The order of the low levels of BeH₄⁶⁺ (centred square, R = 2.5 bohr)

Two electrons move in the continuum around fixed nuclei: H(1), H(2), H(3) and H(4) go round a square, at a distance R from Be at its centre, where R = 2.5. In atomic units Ĥ = h₁ + h₂ + 1/r₁₂, with h = −∇²/2 − 4/r_Be − 1/r_H(1) − 1/r_H(2) − 1/r_H(3) − 1/r_H(4). Energies omit the nuclear repulsion, 4·4/2.5 + 4·1/3.536 + 2·1/5 ≈ 7.931. The point group is D4h, with Be at (0, 0, 0) and H(1) at (2.50, 0, 0) and the others placed by symmetry. Levels are numbered 1¹A₁g, 2¹A₁g, … in each sector. How much of their order can be proved?

Bounds are rounded outwards (lower ones down, upper ones up). Gaps come from the printed numbers.

The states of h below −1.44 are counted by the eigenvalues above 1 of its Birman–Schwinger kernel. Expanding that in 1925 Sturmians, with a bound on the rest, shows that eigenvalue number 30 is at most 0.982, so there are only 29: 6×a₁g + 5×eu + 3×a₂u + 2×b₁g + 2×b₂g + 2×eg + b₂u + b₁u. Gaussian orbitals |i⟩ approximate those, and 2×a₂u + 3×a₁g + 2×eu + b₁g + b₂g + eg more allow for correlation. Bounds on their residuals prove h ≥ Σ eᵢ|i⟩⟨i| − 1.44(1 − P), where P projects on all 42. These are the main ones used below, with their radius about the centre of charge, their mean inverse distance from each kind of centre (which shows where they sit) and their e:

orbital | √⟨r²⟩ | ⟨1/r_Be⟩ | ⟨1/r_H(1)⟩ | e
1a₁g | 0.433 | 4.00 | 0.40 | −9.602
1eu | 1.42 | 0.97 | 0.42 | −3.658
2a₁g | 1.64 | 0.98 | 0.42 | −3.626
1a₂u | 1.30 | 1.04 | 0.38 | −3.513
1b₁g | 2.4 | 0.48 | 0.53 | −2.783
2eu | 2.5 | 0.58 | 0.50 | −2.537
3a₁g | 2.5 | 0.61 | 0.47 | −2.532
1b₂g | 2.3 | 0.53 | 0.39 | −2.396
1eg | 2.3 | 0.53 | 0.36 | −2.280
4a₁g | 2.6 | 0.55 | 0.33 | −2.117
2a₂u | 2.7 | 0.56 | 0.33 | −2.111

Without repulsion a configuration has its bare energy, the sum of its e. A state with an electron outside P is only known to lie above −9.602 − 1.44 = −11.042, a ceiling on every bound from these orbitals. Bazley's projection restores part of the repulsion: by Cauchy–Schwarz, 1/r₁₂ is at least the operator that is (Q r₁₂ Q)⁻¹ on a set Q of configurations and 0 elsewhere, so that replacement lowers every level. Here Q holds all 1764 products, and the true Ĥ in the same space gives upper bounds (53 s). Each gap is relative to the level's distance below the one-electron ion at −9.600.

level | leading configuration (uncertified) | its bare energy | lower | upper | gap
1¹A₁g | (1a₁g)² 98% | −9.602 − 9.602 = −19.204 | −17.061 | −16.843 | 3.0%
1³A₁g | 1a₁g 2a₁g 96% | −9.602 − 3.626 = −13.228 | −12.540 | −12.529 | 0.38%
1³Eu | 1a₁g 1eu 93% | −9.602 − 3.658 = −13.260 | −12.469 | −12.457 | 0.42%
2¹A₁g | 1a₁g 2a₁g 90% | −9.602 − 3.626 = −13.228 | −12.460 | −12.419 | 1.5%
1¹Eu | 1a₁g 1eu 89% | −9.602 − 3.658 = −13.260 | −12.421 | −12.400 | 0.75%
1³A₂u | 1a₁g 1a₂u 95% | −9.602 − 3.513 = −13.115 | −12.257 | −12.245 | 0.45%
1¹A₂u | 1a₁g 1a₂u 92% | −9.602 − 3.513 = −13.115 | −12.188 | −12.164 | 0.94%
1³B₁g | 1a₁g 1b₁g 98% | −9.602 − 2.783 = −12.385 | −11.929 | −11.919 | 0.43%
1¹B₁g | 1a₁g 1b₁g 98% | −9.602 − 2.783 = −12.385 | −11.928 | −11.918 | 0.43%
2³A₁g | 1a₁g 3a₁g 95% | −9.602 − 2.532 = −12.134 | −11.632 | −11.615 | 0.84%
2³Eu | 1a₁g 2eu 90% | −9.602 − 2.537 = −12.139 | −11.606 | −11.585 | 1.1%
3¹A₁g | 1a₁g 3a₁g 87% | −9.602 − 2.532 = −12.134 | −11.588 | −11.551 | 1.9%
2¹Eu | 1a₁g 2eu 83% | −9.602 − 2.537 = −12.139 | −11.563 | −11.528 | 1.8%
1³B₂g | 1a₁g 1b₂g 96% | −9.602 − 2.396 = −11.998 | −11.511 | −11.501 | 0.53%
1¹B₂g | 1a₁g 1b₂g 96% | −9.602 − 2.396 = −11.998 | −11.510 | −11.500 | 0.53%
1³Eg | 1a₁g 1eg 96% | −9.602 − 2.280 = −11.882 | −11.394 | −11.384 | 0.56%
1¹Eg | 1a₁g 1eg 96% | −9.602 − 2.280 = −11.882 | −11.394 | −11.383 | 0.62%
3³A₁g | 1a₁g 4a₁g 96% | −9.602 − 2.117 = −11.719 | −11.267 | −11.234 | 2.0%
4¹A₁g | 1a₁g 4a₁g 90% | −9.602 − 2.117 = −11.719 | −11.247 | −11.190 | 3.6%
2³A₂u | 1a₁g 2a₂u 94% | −9.602 − 2.111 = −11.713 | −11.235 | −11.203 | 2.0%
2¹A₂u | 1a₁g 2a₂u 89% | −9.602 − 2.111 = −11.713 | −11.202 | −11.154 | 3.1%

The same calculation puts every other level at −11.149 or above, so exactly 8·1 + 3·2 + 7·3 + 3·6 = 53 states lie lower, counting each level's spin and spatial degeneracy. The proved order is 1¹A₁g < 1³A₁g < {1³Eu, 2¹A₁g, 1¹Eu} < 1³A₂u < 1¹A₂u < {1³B₁g, 1¹B₁g} < 2³A₁g < {2³Eu, 3¹A₁g, 2¹Eu} < {1³B₂g, 1¹B₂g} < {1³Eg, 1¹Eg} < {3³A₁g, 4¹A₁g, 2³A₂u, 2¹A₂u}, with chains of overlapping enclosures in braces. Within braces, 1³Eu lies below 1¹Eu; 2³Eu lies below 2¹Eu; 3³A₁g and 2³A₂u lie below 2¹A₂u. Repulsion puts 1³A₁g below 1¹Eu, although 1a₁g 2a₁g starts 0.032 above 1a₁g 1eu.

Separate Temple–Lehmann bounds with correlated Gaussians narrow 1¹A₁g to [−16.85570392, −16.85570093], 1³A₁g to [−12.532218, −12.532111] and 1³Eu to [−12.459624, −12.459171].

Where one configuration makes up at least half of both a triplet and a singlet of the same symmetry, the best of these enclosures test Hund's rule. The means are those of the pure configuration in each spin:

configuration | levels | ⟨r₁₂⟩ | ⟨1/r₁₂⟩ | singlet − triplet | lower level
1a₁g 2a₁g | 1³A₁g, 2¹A₁g | 1.59, 1.56 | 0.741, 0.909 | [0.072111, 0.113218] | triplet
1a₁g 1eu | 1³Eu, 1¹Eu | 1.39, 1.32 | 0.879, 1.01 | [0.038171, 0.059624] | triplet
1a₁g 1a₂u | 1³A₂u, 1¹A₂u | 1.29, 1.22 | 0.932, 1.08 | [0.057, 0.093] | triplet
1a₁g 1b₁g | 1³B₁g, 1¹B₁g | 2.32, 2.32 | 0.480, 0.482 | [−0.009, 0.011] | undecided
1a₁g 3a₁g | 2³A₁g, 3¹A₁g | 2.35, 2.34 | 0.519, 0.577 | [0.027, 0.081] | triplet
1a₁g 2eu | 2³Eu, 2¹Eu | 2.42, 2.40 | 0.540, 0.600 | [0.022, 0.078] | triplet
1a₁g 1b₂g | 1³B₂g, 1¹B₂g | 2.18, 2.18 | 0.524, 0.527 | [−0.009, 0.011] | undecided
1a₁g 1eg | 1³Eg, 1¹Eg | 2.18, 2.18 | 0.527, 0.531 | [−0.010, 0.011] | undecided
1a₁g 4a₁g | 3³A₁g, 4¹A₁g | 2.49, 2.48 | 0.496, 0.531 | [−0.013, 0.077] | undecided
1a₁g 2a₂u | 2³A₂u, 2¹A₂u | 2.56, 2.54 | 0.513, 0.569 | [0.001, 0.081] | triplet